Freezing one spin at a time: a lower bound for a seven-site cluster with 12 bonds in the Hubbard model

The seven sites have one orbital each, and the 12 bonds are 1–2–3–4–5, 1–3, 1–5, 1–6, 1–7, 2–4, 2–5, 2–6 and 4–6. The Hamiltonian is H = −t Σ hᵢⱼ + U Σ nᵢ↑nᵢ↓, where hᵢⱼ = Σσ (c†ᵢσ cⱼσ + h.c.) hops along a bond. Here t = 1 and U = 6, so energies are in units of t.

We bound E₀, the lowest energy of this finite lattice model with six electrons, from below using only 7×7 matrices.

Bounds are rounded outwards (lower ones down, upper ones up), unless marked “about”. Gaps and percentages come from the printed numbers.

The one-electron levels are −3.815, −0.739, 0 (twice), 0.599, 1.378 and 2.577, so six free electrons leave an open shell, with two in the two orbitals at 0. Minimizing the one-body part and the interaction separately gives about −9.11. From above, the best determinant found, with Sᶻ = 1, gives −5.029 and a Lanczos vector of spin 1 over 1225 determinants gives E₀ ≤ −5.678, a correlation energy of 0.649.

Every multiplet has a state with three electrons of each spin. Write H = H↑ + H↓, where H↑ has the up spins' one-body terms and half of the interaction. The down electrons don't move in H↑ (a Falicov–Kimball model), so its minimum is found by freezing them on three sites, raising those by 3, and filling the lowest three levels. H↓ has the same minimum. There are 35 patterns, in 15 symmetry classes, and all were bounded in interval arithmetic in <0.01 s. These are the lowest eight and the highest two. A bond is cut if just one of its ends holds a frozen electron.

frozen on | equivalent patterns | bonds cut | moving electrons there | energy ≥
{2, 3, 7} | 3 | 7 | 0.22 | −3.1847
{3, 5, 6} | 1 | 9 | 0.20 | −3.0920
{2, 3, 4} | 3 | 6 | 0.29 | −3.0605
{1, 4, 7} | 1 | 8 | 0.18 | −3.0151
{1, 3, 4} | 3 | 8 | 0.28 | −2.9954
{2, 4, 7} | 1 | 8 | 0.20 | −2.9127
{1, 2, 3} | 3 | 7 | 0.32 | −2.9016
{2, 3, 5} | 3 | 7 | 0.27 | −2.9012
{1, 2, 4} | 1 | 10 | not unique | −2.5306
{1, 3, 7} | 3 | 5 | 0.25 | −2.4773

With {2, 3, 7} frozen, the filled levels are −3.025, −0.160 and 0, and the next is 1.382. Before rounding, the filled levels add up to the table's first energy, so E₀ ≥ 2×(−3.1847) = −6.3694. That closes 80% of the distance from −9.11 to the upper bound and leaves 107% of the correlation energy.

Nothing yet makes the frozen and the moving electrons share one density, as the two spins do at Sᶻ = 0 in any multiplet. Adding Σ wᵢ(nᵢ↑ − nᵢ↓) to H↑ and subtracting it from H↓ leaves H unchanged, and keeps the halves mirror images. A moving electron now pays wᵢ and a frozen one −wᵢ. The table gives mean densities per spin and site for the pattern above, each rounded on its own, and tuned values of w, with w₁ = 0.

equivalent sites | frozen | moving | trial state | w
1 | 0 | 0.73 | 0.44 | 0
2 | 1 | 0.11 | 0.32 | −0.06
3, 5, 6 | 1/3 | 0.47 | 0.45 | 0.01
4 | 0 | 0.68 | 0.40 | 0.08
7 | 1 | 0.06 | 0.48 | 0

lowest patterns now | bonds cut | filled levels' sum ≥ | Σw over the pattern | energy ≥
{1, 3, 4} | 8 | −2.9973 | 0.09 | −3.0873
{1, 4, 7} | 8 | −3.0048 | 0.08 | −3.0848
{3, 5, 6} | 9 | −3.0523 | 0.03 | −3.0823
{2, 3, 4} | 6 | −3.0445 | 0.03 | −3.0745
{2, 3, 7} | 7 | −3.1235 | −0.05 | −3.0735
{3, 4, 5} | 6 | −2.8415 | 0.1 | −2.9415

So E₀ ≥ 2×(−3.0873) = −6.1746, and the gap shrinks by 28%, to 77% of the correlation energy. For other U and electron numbers N the same steps give:

U | N | a lowest pattern at w = 0 | bonds cut | E₀ ≥ | with tuned w | E₀ ≤ (determinant)
−4 | 6 | {3, 5, 7} | 7 | −17.573 | −17.378 | −16.253
0.5 | 6 | {2, 3, 4} | 6 | −8.743 | −8.648 | −8.613
2 | 6 | {2, 3, 4} | 6 | −7.787 | −7.563 | −7.186
4 | 6 | {2, 3, 7} | 7 | −6.894 | −6.694 | −5.894
8 | 6 | {2, 3, 7} | 7 | −6.000 | −5.775 | −4.400
16 | 6 | {2, 3, 7} | 7 | −5.211 | −4.896 | −3.318
6 | 2 | {7} | 1 | −7.587 | −6.987 | −6.607
6 | 4 | {3, 5} | 6 | −8.108 | −7.393 | −6.462
6 | 8 | {1, 2, 3, 4} | 7 | −0.588 | 0.367 | 1.727
6 | 10 | {1, 2, 3, 4, 5} | 4 | 10.925 | 11.635 | 12.781
6 | 12 | {1, 3, 4, 5, 6, 7} | 5 | 24.871 | 25.362 | 25.863